The saturation field of the spin-(1, ½) Heisenberg zigzag ladder with unequal legs

Each cell n ∈ ℤ has spins aₙ and bₙ of lengths 1 and ½ (ħ = 1), and

H = H₀ − h Sᶻ_total, with H₀ = Σₙ [aₙ·bₙ + bₙ·aₙ₊₁ + 0.5 aₙ·aₙ₊₁ + 0.75 bₙ·bₙ₊₁].

Bracket h_sat, the least h at which the polarized state is a ground state.

Upper bounds are rounded up.

The polarized state has ⟨H₀⟩ = 2 × 1/2 + 0.5 × 1 + 0.75 × 1/4 = 1.6875 per cell. A magnon (one spin lowered by a step) of momentum k costs an eigenvalue of h + T, where the Hermitian matrix T has

T_aa = −2 + cos k, T_bb = −2.75 + 0.75 cos k, T_ab = 0.5√2 (1 + e^(−ik)).

With u = cos k, det(h + T) = h² + 1.75uh − 4.75h + 0.75u² − 5.25u + 4.5. This is h(h − 3) at k = 0 and (h − 3)(h − 3.5) at k = π. Over all k, the largest root in h occurs at k ≈ 0.750π. Below it a magnon lowers the energy, so h_sat ≥ h₁ = 33 − 12√6 ≈ 3.60612.

For each spin let ν = s − Sᶻ and β = S⁺/√(2s). Then, summing the quadratic form over sites, H = const + β†(h + T)β + V, with

V = Σₙ [ν(aₙ)ν(bₙ) + ν(bₙ)ν(aₙ₊₁) + 0.5 ν(aₙ)ν(aₙ₊₁) + 0.75 ν(bₙ)ν(bₙ₊₁) + (h − 2) ν(aₙ)(ν(aₙ) − 1)/2].

Every part is nonnegative at h₁, so h_sat = h₁ exactly.

For comparison, H is the sum of the translates of

K = (1/2) (a₁·b₁ + a₂·b₂ + a₁·a₂) + b₁·a₂ + (3/4) b₁·b₂ − h[(1/2) (aᶻ₁ + aᶻ₂ + bᶻ₁ + bᶻ₂)],

whose polarized state lies below all its states with 1, 2, 3 and 4 magnons beyond h ≈ 4.6962, 3.288, 2.192 and 1.644 respectively (no larger number needs more than the highest of these), so h_sat ≤ 4.697. Adding to K the best terms that cancel between translates gives 3.60613.

With coupling g on bₙ·bₙ₊₁, the cluster a₁…b₃ confirms each h₁ as h_sat to 0.00001:

g | h₁ | reached at
−0.75 | 3 | k = 0
0.375 | 3.24 | cos k = −11/25
1.125 | 4.25 | k = π
1.5 | 5 | k = π
2.25 | 6.5 | k = π
3 | 8 | k = π